A sum of squares for a compass model in a field on an open chain of eight sites

Each site has a spin ½ with Pauli matrices X, Y, Z, and a string is a product of these. Enclose the lowest eigenvalue E₀ of
  (a) H = 2Z₁Z₂ + 2X₂X₃ + 2Z₃Z₄ + 2X₄X₅ + 2Z₅Z₆ + 2X₆X₇ + 2Z₇Z₈ − X₁ − X₂ − X₃ − X₄ − X₅ − X₆ − X₇ − X₈
  (b) H = 3X₁X₂ + 3Z₂Z₃ + 3X₃X₄ + 3Z₄Z₅ + 3X₅X₆ + 3Z₆Z₇ + 3X₇X₈ − Z₁ − Z₂ − Z₃ − Z₄ − Z₅ − Z₆ − Z₇ − Z₈

Bounds are rounded outwards (lower ones down, upper ones up). Unless stated otherwise, percentages come from the rounded numbers as printed.

(a) Giving each term its own lowest eigenvalue, E₀ ≥ −22. The aim is to write the energy as a constant plus squares A†A, whose means cannot be negative. H is unchanged by the site permutation (1 8)(2 7)(3 6)(4 5). Average the ground state over the group that this generates, and write ≃ between operators that then have equal means. Then H ≃ 4Z₁Z₂ + 4X₂X₃ + 4Z₃Z₄ + 2X₄X₅ − 2X₁ − 2X₂ − 2X₃ − 2X₄. In A†A, two strings with real coefficients leave a cross term only if they commute, and a relative factor i reverses that. Take
  A₁ = 4 + 4Z₁Z₂ + 2X₂X₃ − X₂ − 2iY₁Z₂
    A₁†A₁ = 41 + 32Z₁Z₂ + 16X₂X₃ − 8X₂ − 16X₁ − 4X₃ − 8Y₁Y₂X₃ + 4Y₁Y₂
  A₂ = 6 + 4Z₃Z₄ + 4X₄X₅ − X₄ − X₅ − iZ₃Y₄
    A₂†A₂ = 71 + 46Z₃Z₄ + 50X₄X₅ − 28X₄ − 20X₅ ≃ 71 + 46Z₃Z₄ + 50X₄X₅ − 48X₄
  A₃ = 4 + 6X₆X₇ − 3X₇ + 2iZ₇Y₈ − 4iZ₅Y₆X₇
    A₃†A₃ = 81 + 48X₆X₇ − 24X₇ − 36X₆ + 24X₆Y₇Y₈ + 48Z₅Z₆ − 12Y₇Y₈ ≃ 81 + 48X₂X₃ − 24X₂ − 36X₃ + 24Y₁Y₂X₃ + 48Z₃Z₄ − 12Y₁Y₂
Let W = 3A₁†A₁ + A₂†A₂ + A₃†A₃, and compare it with the energy term by term:
operator | coefficient in W | in 24H
Z₁Z₂ | 3·32 = 96 | 96
X₂X₃ | 3·16 + 48 = 96 | 96
Z₃Z₄ | 46 + 48 = 94 | 96
X₄X₅ | 50 | 48
X₁ | 3·(−16) = −48 | −48
X₂ | 3·(−8) − 24 = −48 | −48
X₃ | 3·(−4) − 36 = −48 | −48
X₄ | −48 | −48
Y₁Y₂X₃ | 3·(−8) + 24 = 0 | 0
Y₁Y₂ | 3·4 − 12 = 0 | 0
1 | 3·41 + 71 + 81 = 275 | 0
So 24H ≃ W − 275 + 2Z₃Z₄ − 2X₄X₅. As ⟨W⟩ ≥ 0 and no string's mean exceeds 1 in size, E₀ ≥ (−275 − 2 − 2)/24 = −93/8 = −11.625.

For an upper bound, take these blocks side by side (unnormalized, with Z = 1 on ↑):
  2|↑↑↑⟩ − |↑↑↓⟩ + 5|↑↓↑⟩ + 5|↓↑↑⟩ + 2|↓↓↑⟩ − |↓↓↓⟩ on sites 1, 2 and 3, with ⟨X₁⟩ = ⟨X₂⟩ = 2/3, ⟨X₃⟩ = −2/15, ⟨Z₃⟩ = 14/15, ⟨Z₁Z₂⟩ = −2/3, ⟨X₂X₃⟩ = −1/3
  |↑↑⟩ − |↑↓⟩ − |↓↑⟩ − 6|↓↓⟩ on sites 4 and 5, with ⟨X₄⟩ = ⟨X₅⟩ = 10/39, ⟨Z₄⟩ = ⟨Z₅⟩ = −35/39, ⟨X₄X₅⟩ = −10/39
  2|↑↑↑⟩ + 5|↑↑↓⟩ + 5|↑↓↑⟩ + 2|↑↓↓⟩ − |↓↑↑⟩ − |↓↓↓⟩ on sites 6, 7 and 8, with ⟨X₆⟩ = −2/15, ⟨Z₆⟩ = 14/15, ⟨X₇⟩ = ⟨X₈⟩ = 2/3, ⟨X₆X₇⟩ = −1/3, ⟨Z₇Z₈⟩ = −2/3
A term's mean is the product of its parts' means in the blocks. This gives ⟨H⟩ = 2·(−2/3) + 2·(−1/3) + 2·(14/15)·(−35/39) + 2·(−10/39) + 2·(−35/39)·(14/15) + 2·(−1/3) + 2·(−2/3) − 2/3 − 2/3 + 2/15 − 10/39 − 10/39 + 2/15 − 2/3 − 2/3 = −6304/585 ≤ −10.7760.

Hence −11.625 ≤ E₀ ≤ −10.7760, a gap of 7.9% of the trial energy's depth below the spectrum's mean (at 0). Numerically (uncertified) E₀ ≈ −10.9148, so the lower bound has 84% of the slack. Of the unrounded lower bound's slack in the ground state, in shares rounded to add up, the squares in turn hold 9%, 32%, 42%, and the leftover terms 17%.

(b) Term by term, E₀ ≥ −29. Average as before. Then H ≃ 6X₁X₂ + 6Z₂Z₃ + 6X₃X₄ + 3Z₄Z₅ − 2Z₁ − 2Z₂ − 2Z₃ − 2Z₄. Take
  A₁ = 6 + 9Z₆Z₇ − 3Z₇ − 2iX₇Y₈ + 6iX₅Y₆Z₇
    A₁†A₁ = 166 + 108Z₆Z₇ − 36Z₇ − 54Z₆ + 36Z₆Y₇Y₈ + 108X₅X₆ − 12Y₇Y₈ ≃ 166 + 108Z₂Z₃ − 36Z₂ − 54Z₃ + 36Y₁Y₂Z₃ + 108X₃X₄ − 12Y₁Y₂
  A₂ = 9 + 6Z₄Z₅ + 6X₅X₆ − Z₄ − Z₅ + iY₅X₆
    A₂†A₂ = 156 + 110Z₄Z₅ + 106X₅X₆ − 30Z₄ − 42Z₅ ≃ 156 + 110Z₄Z₅ + 106X₃X₄ − 72Z₄
  A₃ = 6X₁ + 6X₂ + 2iY₁ + iY₂ − 3iY₂Z₃
    A₃†A₃ = 86 + 72X₁X₂ − 24Z₁ − 12Z₂ + 36Z₂Z₃ + 4Y₁Y₂ − 12Y₁Y₂Z₃ − 6Z₃
Let W = A₁†A₁ + A₂†A₂ + 3A₃†A₃:
operator | in W | in 36H
X₁X₂ | 3·72 = 216 | 216
Z₂Z₃ | 108 + 3·36 = 216 | 216
X₃X₄ | 108 + 106 = 214 | 216
Z₄Z₅ | 110 | 108
Z₁ | 3·(−24) = −72 | −72
Z₂ | −36 + 3·(−12) = −72 | −72
Z₃ | −54 + 3·(−6) = −72 | −72
Z₄ | −72 | −72
Y₁Y₂Z₃ | 36 + 3·(−12) = 0 | 0
Y₁Y₂ | −12 + 3·4 = 0 | 0
1 | 166 + 156 + 3·86 = 580 | 0
So 36H ≃ W − 580 + 2X₃X₄ − 2Z₄Z₅. Thus E₀ ≥ (−580 − 2 − 2)/36 = −146/9 ≥ −16.2223.

For an upper bound, take these blocks side by side:
  2|↑↑↑⟩ + 3|↑↑↓⟩ − 2|↓↓↑⟩ − |↓↓↓⟩ on sites 1, 2 and 3, with ⟨Z₁⟩ = ⟨Z₂⟩ = 4/9, ⟨X₃⟩ = 8/9, ⟨Z₃⟩ = −1/9, ⟨X₁X₂⟩ = −7/9, ⟨Z₂Z₃⟩ = −4/9
  3|↑↑⟩ − 4|↑↓⟩ − 4|↓↑⟩ + 2|↓↓⟩ on sites 4 and 5, with ⟨X₄⟩ = ⟨X₅⟩ = −8/9, ⟨Z₄⟩ = ⟨Z₅⟩ = 1/9, ⟨Z₄Z₅⟩ = −19/45
  2|↑↑↑⟩ − 2|↑↓↓⟩ + 3|↓↑↑⟩ − |↓↓↓⟩ on sites 6, 7 and 8, with ⟨X₆⟩ = 8/9, ⟨Z₆⟩ = −1/9, ⟨Z₇⟩ = ⟨Z₈⟩ = 4/9, ⟨Z₆Z₇⟩ = −4/9, ⟨X₇X₈⟩ = −7/9
This gives ⟨H⟩ = 3·(−7/9) + 3·(−4/9) + 3·(8/9)·(−8/9) + 3·(−19/45) + 3·(−8/9)·(8/9) + 3·(−4/9) + 3·(−7/9) − 4/9 − 4/9 + 1/9 − 1/9 − 1/9 + 1/9 − 4/9 − 4/9 = −2041/135 ≤ −15.1185.

Hence −16.2223 ≤ E₀ ≤ −15.1185, a gap of 7.3% of the trial energy's depth below the spectrum's mean (at 0). Numerically E₀ ≈ −15.2986, so the lower bound has 84% of the slack. The squares hold 37%, 45%, 7%, and the leftover terms 11%.